Frustrating spins 1 on an 8-site fragment of the triangular lattice

All 8 sites have spin s = 1. H = Σ J Sᵢ·Sⱼ over 13 bonds:
J = 1 on 1–4, 2–4, 3–4, 4–5, 4–6, 4–7, 7–8
J = x on 1–2, 1–3, 2–5, 3–6, 5–7, 6–7
As x rises from 0, bound the first point x* at which the ground state's total spin changes.

Bounds are rounded outwards (lower ones down, upper ones up), and the intercepts and slopes of the states' lines are rounded up. Percentages come from the printed bounds.

Write H = A + xB. For x ≤ 0, Lieb–Mattis applies to the sublattices {1,2,3,5,6,7} and {4,8}, of spins 6×1 = 6 and 2×1 = 2, so S = 4. Let E be the lowest energy with S = 4, and F that of the other 8 sectors. Certified diagonalization (<0.1 s) gives, at x = 0:
S | multiplets | energy ≥ | slope ⟨B⟩ ≤
0 | 91 | −4.646 | −4.728
1 | 232 | −5.602 | −3.268
2 | 280 | −6.577 | −1.064
3 | 238 | −7.560 | 1.861
4 | 154 | −8.549 | 5.542
5 | 76 | −7.717 | 5.480
6 | 28 | −6.042 | 5.997
7 | 7 | −0.035 | 5.998
The one sector left out has energy ≥ 6.999.

Split B into solvable pieces, with S(…) summing spins:
  S₂·S(1,5) ≥ −1×(2 + 1) = −3; likewise S₃·S(1,6)
  S₇·S(5,6) ≥ −1×(2 + 1) = −3
So B ≥ −2×3 − 3 = −9. By Weyl, F ≥ −7.717 − 9x while E's state at x = 0 gives E ≤ −8.548 + 5.542x, so x* ≥ 0.831/14.542 ≥ 0.0571.

E and F are concave, so they lie above their chords and below their states' lines ⟨A⟩ + x⟨B⟩. The spin holds while one of E's lines is under F's chords, and has changed once one of F's lines is under E's chords. A coarse scan first finds the spin changed at x = 0.5, so start there.
x = 0.5: E ≥ −6.378 with line −7.305 + 1.856x, and F ≥ −7.707 (S = 1) with line −5.057 − 5.298x.
  −8.548 + 5.542x minus F's chord is −0.831 at 0 and 1.93 at 0.5, so x* ≥ 0.5×0.831/2.761 ≥ 0.15.
  −5.057 − 5.298x minus E's chord is 3.492 at 0 and −1.328 at 0.5, so x* ≤ 0.5×3.492/4.82 ≤ 0.37.
x = 0.3: E ≥ −7.012 with line −8.316 + 4.35x, and F ≥ −7.134 (S = 3) with line −7.345 + 0.709x.
  −8.316 + 4.35x minus F's chord is −0.599 at 0 and 0.123 at 0.3, so x* ≥ 0.3×0.599/0.722 ≥ 0.248.
  −7.345 + 0.709x minus E's chord is 1.204 at 0 and −0.1203 at 0.3, so x* ≤ 0.3×1.204/1.3243 ≤ 0.273.
x = 0.26: E ≥ −7.1922 with line −8.4046 + 4.6636x, and F ≥ −7.1672 (S = 3) with line −7.4232 + 0.9852x.
  [0, 0.26] is safe: at worst, at 0.26, −7.192 < −7.168.
  −8.4046 + 4.6636x minus F's chord is −0.024864 at 0.26 and 0.12848 at 0.3, so x* ≥ 0.26 + 0.04×0.024864/0.153344 ≥ 0.2664.
  −7.4232 + 0.9852x minus E's chord is 0.025152 at 0.26 and −0.11564 at 0.3, so x* ≤ 0.26 + 0.04×0.025152/0.140792 ≤ 0.2672.

So 0.2664 ≤ x* ≤ 0.2672. The width is 0.30% of the lower end, and Weyl's bound reached 21% of that end. To first order in x, S = 3 would cross at (−7.56 + 8.549)/(5.542 − 1.861) ≈ 0.269. Classical spins start to cant near 0.250. Further diagonalization finds a ground state with S = 3 at x = 0.268; S = 1 at x = 0.5, 1, 1.5, 2, 3 and 5; S = 0 at x = 10.